A relativistic kinetic energy with a quartic potential in three dimensions

(a) A particle in three dimensions has H = √(p² + M²) + V with M = 1/2 and V = 9r⁴ (ħ = c = 1). Enclose its lowest energy E₀ with angular momentum ℓ = 1.
(b) As in (a), with ℓ = 3.

Bounds are rounded outwards (lower ones down, upper ones up), and Kato's constant is rounded down. Gaps and percentages come from the rounded numbers as printed.

(a) Writing ψ = rYf(r), with Y a spherical harmonic, makes f a radial function in 5 dimensions, on which |p| acts as it does there. As e^(−t|p|) preserves positivity, Barta's |p| ≥ (|p|φ)/φ holds for φ > 0. On the Poisson kernel b(b² + r²)^(−3), and on its integral over b, |p| acts as −∂/∂b. By Cauchy–Schwarz, √(p² + M²) ≥ k|p| + M√(1 − k²) for 0 ≤ k ≤ 1.

Kato's inequality has the constant π/2 > 25/16 here, so |p| ≥ (25/16)/r. With k = 24/25 and U = V + (24/25)((25/16)/r),
  r(U − 7/2) = 9r⁵ − 7r/2 + 3/2 = r(r − 1/2)²(9r² + 9r + 27/4) + (9/2)(r − 83/144)² + 23/4608 ≥ 0
so E₀ ≥ 7/2 + 7/50 = 91/25 = 3.64.

φ = (1/4 + r²)^(−2) gives |p| ≥ 2/(1/4 + r²). With k = 24/25 and U = V + (24/25)(2/(1/4 + r²)),
  (4r² + 1)(U − 17/4) = 36r⁶ + 9r⁴ − 17r² + 343/100 = 36r²(r² − 1/3)² + 33(r² − 7/22)² + 49/550 ≥ 0
so E₀ ≥ 17/4 + 7/50 = 439/100 = 4.39.

φ = (9/16 + r²)^(−3) gives |p| ≥ (15/4 − 4r²/3)/(9/16 + r²). With k = 24/25 and U = V + (24/25)((15/4 − 4r²/3)/(9/16 + r²)),
  (16r² + 9)(U − 113/25) = 144r⁶ + 81r⁴ − 464r²/5 + 423/25 = 144r²(r² − 1/3)² + 177(r² − 272/885)² + 887/4425 ≥ 0
so E₀ ≥ 113/25 + 7/50 = 233/50 = 4.66.

Upper bound. The state f = e^(−a²r²/2) has ⟨H⟩ ≤ √(5a²/2 + 1/4) + 315/(4a⁴), by concavity of the root. That is least near a = 2.89, and a = 3 gives E₀ ≤ √91/2 + 35/36 < 5.75.

So 4.66 ≤ E₀ ≤ 5.75, a gap of 22% of the height above M + min V (5.00). Numerically (uncertified) E₀ ≈ 5.496. On the same scale the lower bounds 3.64, 4.39 and 4.66 miss it by 37%, 22% and 17%, and the upper by 5.1%.

(b) Writing ψ = r³Yf(r), with Y a spherical harmonic, makes f a radial function in 9 dimensions, on which |p| acts as it does there. On the Poisson kernel b(b² + r²)^(−5), and on its integral over b, |p| acts as −∂/∂b.

Kato's inequality has the constant 9π/8 > 7/2 here, so |p| ≥ (7/2)/r. With k = 24/25 and U = V + (24/25)((7/2)/r),
  r(U − 33/5) = 9r⁵ − 33r/5 + 84/25 = r(r − 2/3)²(9r² + 12r + 12) + (32/3)(r − 179/320)² + 43/1920 ≥ 0
so E₀ ≥ 33/5 + 7/50 = 337/50 = 6.74.

φ = (4/9 + r²)^(−4) gives |p| ≥ (16/3)/(4/9 + r²). With k = 24/25 and U = V + (24/25)((16/3)/(4/9 + r²)),
  (9r² + 4)(U − 15/2) = 81r⁶ + 36r⁴ − 135r²/2 + 402/25 = (r² − 2/5)²(81r² + 8037/80) + (27/80)(r² − 2/15)² ≥ 0
so E₀ ≥ 15/2 + 7/50 = 191/25 = 7.64.

φ = (4/9 + r²)^(−5) gives |p| ≥ (6 − 3r²/2)/(4/9 + r²). With k = 24/25 and U = V + (24/25)((6 − 3r²/2)/(4/9 + r²)),
  (9r² + 4)(U − 603/80) = 81r⁶ + 36r⁴ − 32319r²/400 + 2169/100 = (r² − 9/20)²(81r² + 36) + (729/10)(r² − 4/9)² ≥ 0
so E₀ ≥ 603/80 + 7/50 = 3071/400 > 7.67.

Upper bound. The state f = e^(−a²r²/2) has ⟨H⟩ ≤ √(9a²/2 + 1/4) + 891/(4a⁴), by concavity of the root. That is least near a = 3.35, and a = 7/2 gives E₀ ≤ √886/4 + 3564/2401 < 8.93.

So 7.67 ≤ E₀ ≤ 8.93, a gap of 15% of the height above M + min V (8.19). Numerically (uncertified) E₀ ≈ 8.688. On the same scale the lower bounds 6.74, 7.64 and 7.67 miss it by 24%, 13% and 12%, and the upper by 3.0%.